A ring of 12 squares around 1/2 of a flux quantum

A B C D
E ○ ○ F
G ○ H I
J K L ·

A flux f = 1/2 threads the hole ○, and the lettered unit squares are field-free, with Neumann walls. Bound the lowest eigenvalue λ₁ of the continuum magnetic Laplacian.

Bounds, including those on the difference between two levels, are rounded outwards (lower ones down, upper ones up). Gaps and that difference come from the printed bounds.

For an upper bound, let ψ have constant modulus, and let its phase change only across the strips from the hole to the outside: B, C, E, F, G and K of length 1; HI and HL of length 2. They cross at right angles in H, and add like resistors, to Σ1/length = 7, so λ₁ ≤ π²/(12×7) ≤ 0.118.

From below, split ψ into its means on the squares and a remainder, which costs at least π². That gives 1/λ₁ ≤ 1/a + 1/π², where a is the lowest level of the squares' graph Laplacian, with the phase π on JK. Less 0.0681, that matrix has these Gaussian pivots:

square | neighbours | diagonal | pivot
A | B E | 1.9319 | 1.932
B | A C | 1.9319 | 1.414
C | B D | 1.9319 | 1.225
D | C F | 1.9319 | 1.115
E | A G | 1.9319 | 1.035
F | D I | 1.9319 | 0.966
G | E J | 1.9319 | 0.897
H | I L | 1.9319 | 1.932
I | F H | 1.9319 | 0.299
J | G K | 1.9319 | 0.519
K | J L | 1.9319 | 0.0043
L | H K | 1.9319 | 0.00029

All 12 are positive, so a > 0.0681 and λ₁ ≥ 0.0676. On Crouzeix–Raviart triangles of diameter h:

h | edges | Liu's bound | linear Ritz | gap/Ritz | time
1 | 84 | 0.0747 | 0.0895 | 17% | 10 ms
1/2 | 312 | 0.0782 | 0.0841 | 7.0% | 30 ms
1/4 | 1200 | 0.0798 | 0.0822 | 2.9% | 50 ms
1/8 | 4704 | 0.08050 | 0.08141 | 1.1% | 0.2 s

Given Liu's bound on a higher level, Lehmann–Goerisch with quartic elements encloses two.

f | graph bound | given | λ₁ | λ₂ | strips' bound
1/16 | 0.00106 | λ₃ ≥ 0.378 | 0.001350 to 0.001351 | 0.2987 to 0.2988 | π²/5376 ≤ 0.00184
1/8 | 0.00427 | λ₃ ≥ 0.422 | 0.005400 to 0.005401 | 0.2614 to 0.2615 | π²/1344 ≤ 0.00735
1/4 | 0.0170 | λ₃ ≥ 0.517 | 0.02157 to 0.02158 | 0.1931 to 0.1932 | π²/336 ≤ 0.0294
3/8 | 0.0382 | λ₃ ≥ 0.62 | 0.04838 to 0.04839 | 0.1348 to 0.1349 | 3π²/448 ≤ 0.0661
7/16 | 0.0519 | λ₃ ≥ 0.675 | 0.06554 to 0.06555 | 0.1098 to 0.1099 | 7π²/768 ≤ 0.0900
1/2 | 0.0676 | λ₃ ≥ 0.722 | 0.08093 to 0.08094 | 0.09177 to 0.09178 | π²/84 ≤ 0.118

At f = 1/2 they avoid crossing by 0.0108 to 0.0109, and the lower quartic state has these probabilities, in percent and uncertified (rounding makes the sum 99.9%):

<0.1  1.1  4.6  8.7
 1.1    ○    ○ 12.2
 4.6    ○ 15.9 15.4
 8.7 12.2 15.4    ·